The Lipkin–Meshkov–Glick model with 14 fermions: bounds from sums of squares

14 fermions occupy two 14-fold levels a distance 8 apart, in the multiplet of largest quasi-spin. They have the pair-scattering term −(S₊² + S₋²)/2 and a one-body mixing −0.8 S_x. On the 15 states of S = 7, with [S_x, S_y] = iS_z,
H = −S_x² + S_y² − 0.8 S_x + 8 S_z.
Bound the lowest eigenvalue E.

Bounds are rounded outwards (lower ones down, upper ones up). Gaps and percentages come from the printed numbers, unless stated otherwise.

A coherent state along the unit vector n has ⟨S_x²⟩ = 45.5 n_x² + 3.5, so ⟨H⟩ = −45.5 n_x² + 45.5 n_y² − 5.6 n_x + 56 n_z. At n = (√0.6751, 0, −0.57), E ≤ −67.23. At the unrounded minimum the curvatures of ⟨H⟩/S are 9.716 and 26.98, so harmonic fluctuations would lower its −67.239 by (√26.98 − √9.716)²/4, to −68.318 (uncertified). With m the projection on the unrounded best n, the states m = 6 and 5 lie 18.3 and 34.7 above m = 7, and |⟨7|H|5⟩| ≈ 6.33. Mixing m ≥ 5 gives E ≤ −68.367, m ≥ 3 gives E ≤ −68.528 and m ≥ −1 gives E ≤ −68.598.

Berezin–Lieb. H is an integral over coherent-state projectors, which resolve the identity, of a function found by S_x → 8 n_x and S_x² → 8·8.5 n_x² − 4. So E is at least that function's minimum on the sphere. The function is −68 n_x² + 68 n_y² − 6.4 n_x + 64 n_z. Adding 71.4 (n² − 1) and completing squares, E ≥ −71.4 − 3.2²/3.4 − 32²/71.4 ≥ −88.76.

Real squares. Adding 1.06 times the Casimir S_x² + S_y² + S_z² = 56 gives H + 59.36 = 0.06 S_x² + 2.06 S_y² + 1.06 S_z² − 0.8 S_x + 8 S_z. Completing each square, E ≥ −59.36 − 0.4²/0.06 − 4²/1.06 ≥ −77.13. Equality would need the sharp values S_x ≈ 6.67, S_y = 0 and S_z ≈ −3.77, against ΔS_y ΔS_z ≥ |⟨S_x⟩|/2 ≈ 3.335.

Complex squares are positive too, and bring in the commutators:
A = 0.003 S_x − 0.06 iS_y, A†A = 0.000009 S_x² + 0.0036 S_y² + 0.00018 S_z,
B = 1.003 S_z − 0.8 iS_y + 3.97, B†B = 0.64 S_y² + 1.006009 S_z² − 0.8024 S_x + 7.96382 S_z + 15.7609.
With 1.003 times the Casimir,
H + 56.168 = 0.003 S_x² + 2.003 S_y² + 1.003 S_z² − 0.8 S_x + 8 S_z = A†A/0.003 + B†B/1.003 + r S_y² − 3.97²/1.003,
where r = 2.003 − 0.06²/0.003 − 0.8²/1.003 ≈ 0.16 > 0. So E ≥ −56.168 − 3.97²/1.003 ≥ −71.89.

Diagonalization gives E ≤ −68.61382, which is about 1.37 below the best coherent state's −67.239. Gaps are shares of that 1.37. The ground state's unrounded moments give ⟨A†A/0.003⟩ ≈ 2.0, ⟨B†B/1.003⟩ ≈ 0.95 and ⟨r S_y²⟩ ≈ 0.30. The harmonic estimate is too high by 22%. The best sums of squares of polynomials of degree d in the spin give these bounds, beside the (uncertified) moments of their dual solutions. Each row has its own certificate, which isn't printed, so d = 1 can beat the rounded squares above.
d | operators | E ≥ | gap | ⟨S_x²⟩ | ⟨S_y²⟩ | ⟨S_z²⟩ | ⟨S_x⟩ | ⟨S_z⟩ | time
1 | 4 | −71.86560 | 237% | 40.21 | 0.10 | 15.69 | 0.15 | −3.95 | 30 ms
2 | 9 | −68.62698 | 0.96% | 32.02 | 1.81 | 22.17 | 5.34 | −4.27 | 70 ms
3 | 16 | −68.61384 | 0.0015% | 31.99 | 1.82 | 22.19 | 5.36 | −4.27 | 0.2 s
exact | – | −68.61383 | – | 31.99 | 1.82 | 22.19 | 5.36 | −4.27 | –

For other spins, with the linear terms multiplied by S/7, the energy, that scale and each method's gap are below. The row S = 7 uses the figures above, and the others unrounded ones.
S | E ≤ | scale | Berezin–Lieb | real squares | d = 1 | d = 2
7/2 | −17.25 | 1.01 | 1038% | 383% | 232% | 0.23%
7 | −68.61 | 1.37 | 1471% | 622% | 237% | 0.96%
14 | −276.12 | 2.38 | 1640% | 733% | 0.090% | ≤0.01%
28 | −1109.24 | 4.51 | 1703% | 782% | 0.18% | ≤0.01%